Quantum Max Cut on a graph with 13 vertices and 23 edges

On 13 qubits, hᵢⱼ = (1 − SWAPᵢⱼ)/2 projects on a singlet. Bound the top eigenvalue λ of Σ hᵢⱼ over the 23 edges 1–2, 1–4, 1–13, 2–3, 2–4, 3–4, 3–5, 3–12, 4–5, 4–7, 5–6, 6–7, 6–8, 6–9, 6–10, 7–8, 8–9, 8–12, 9–10, 10–11, 11–12, 11–13, 12–13.

Bounds are rounded outwards (lower ones down, upper ones up). Percentages come from the printed bounds, and the share of λ that the matching achieves is rounded down.

Any state's score bounds λ from below. A maximum cut, {1,2,5,7,9,11,12} | {3,4,6,8,10,13}, misses 1–2, 3–4, 6–8, 6–10, 11–12, and scores 18/2 as a product state. Singlets on the matching 1–13, 3–12, 4–5, 6–9, 7–8, 10–11 leave 1/4 on the other edges, and score 6 + 17/4 = 10.25.

From above, a star of d edges has Σh ≤ (d+1)/2, so the positive parts of 2⟨h⟩ − 1 form a fractional matching. Its dual, yᵢ + yⱼ ≥ 1 with y = 1/2 on every vertex, gives λ ≤ (23 + 6.5)/2 = 14.75.

Squares of Hermitian operators are nonnegative, and expand by h² = h and {hᵢⱼ, hᵢₖ} = (hᵢⱼ + hᵢₖ − hⱼₖ)/2. Images are under (1 10)(2 9)(3 8)(4 6)(5 7)(11 13).
  (4 − 2h₁,₂ − h₁,₄ − 3h₁,₁₃)² = 16 − 8h₁,₂ − 4.5h₁,₄ − 10.5h₁,₁₃ − h₂,₄ − 3h₂,₁₃ − 1.5h₄,₁₃, weight 8, 2 images
  (5 − 3(h₁,₂ + h₁,₁₃) − 2h₁,₄)² = 25 − 13.5(h₁,₂ + h₁,₁₃) − 10h₁,₄ − 3(h₂,₄ + h₄,₁₃) − 4.5h₂,₁₃, weight 16, 2 images
  (6 − 3(h₂,₃ + h₃,₁₂) − 2(h₃,₄ + h₃,₅))² = 36 − 16.5(h₂,₃ + h₃,₁₂) − 12(h₃,₄ + h₃,₅) − 3(h₂,₄ + h₂,₅ + h₄,₁₂ + h₅,₁₂) − 4.5h₂,₁₂ − 2h₄,₅, weight 17, 2 images
  (10 − 2(h₁,₄ + h₃,₄) − 4(h₂,₄ + h₄,₅) − 5h₄,₇)² = 100 − 21(h₁,₄ + h₃,₄) − 38(h₂,₄ + h₄,₅) − 45h₄,₇ − 4(h₁,₂ + h₁,₅ + h₂,₃ + h₃,₅) − 2h₁,₃ − 5(h₁,₇ + h₃,₇) − 8h₂,₅ − 10(h₂,₇ + h₅,₇), weight 5, 2 images
  (2 − (h₃,₅ + h₄,₅ + h₅,₆))² = 4 − 2(h₃,₅ + h₄,₅ + h₅,₆) − 0.5(h₃,₄ + h₃,₆ + h₄,₆), weight 38, 2 images
  (3 − 2(h₁₁,₁₂ + h₁₁,₁₃ + h₁₂,₁₃))² = 9 − 6(h₁₁,₁₂ + h₁₁,₁₃ + h₁₂,₁₃), weight 50
The weighted sum is ≥ 0, with constant 2×8×16 + 2×16×25 + 2×17×36 + 2×5×100 + 2×38×4 + 50×9 = 4034. Dropping non-edges, each coefficient of −h should reach 300:
  1–2, 9–10: 8×8 + 16×13.5 + 5×4 = 300
  1–4, 6–10: 8×4.5 + 16×10 + 5×21 = 301
  1–13, 10–11: 8×10.5 + 16×13.5 = 300
  2–3, 8–9: 17×16.5 + 5×4 = 300.5
  2–4, 6–9: 8×1 + 16×3 + 17×3 + 5×38 = 297, short by 3 each
  3–4, 6–8: 17×12 + 5×21 + 38×0.5 = 328
  3–5, 7–8: 17×12 + 5×4 + 38×2 = 300
  3–12, 8–12: 17×16.5 = 280.5, short by 19.5 each
  4–5, 6–7: 17×2 + 5×38 + 38×2 = 300
  4–7, 5–6: 5×45 + 38×2 = 301
  11–12, 12–13: 50×6 = 300
  11–13: 50×6 = 300
Since h ≤ 1, λ ≤ (4034 + 45)/300 < 13.5967.

Diagonalization certifies 12.0308 ≤ λ ≤ 12.0309. Measured from the lower end, the stars are 23% off and these squares 13%. At level k of a hierarchy, a semidefinite program finds the best sum of squares of degree-k polynomials in Paulis or swaps:
  Pauli level 1 (42 moments): λ ≤ 16.5969, 38% off
  swap level 1 (1137 moments, 0.8 s): λ ≤ 12.5554, 4.4% off
  Pauli level 2 (1137 moments, 2 s): λ ≤ 12.2706, 2.0% off

Uncertified ⟨h⟩ at swap level 1 (in brackets, the top eigenstate), for one edge of each symmetry class: 0.58 (0.31) on 1–2, 0.45 (0.44) on 1–4, 0.75 (0.86) on 1–13, 0.70 (0.75) on 2–3, 0.39 (0.51) on 2–4, 0.20 (0.10) on 3–4, 0.56 (0.55) on 3–5, 0.62 (0.59) on 3–12, 0.59 (0.62) on 4–5, 0.71 (0.67) on 4–7, 0.45 (0.40) on 11–12, 0.55 (0.43) on 11–13. The relaxation puts 24.243 on the 78 pairs within {1…13}, where a total spin ≥ 1/2 allows (13 − 1)(13 + 3)/8 = 24. That constraint alone gives 12.4995, closing 11% of the gap.

By the printed squares alone, the matching achieves 10.25/13.5967 ≥ 75.3% of λ.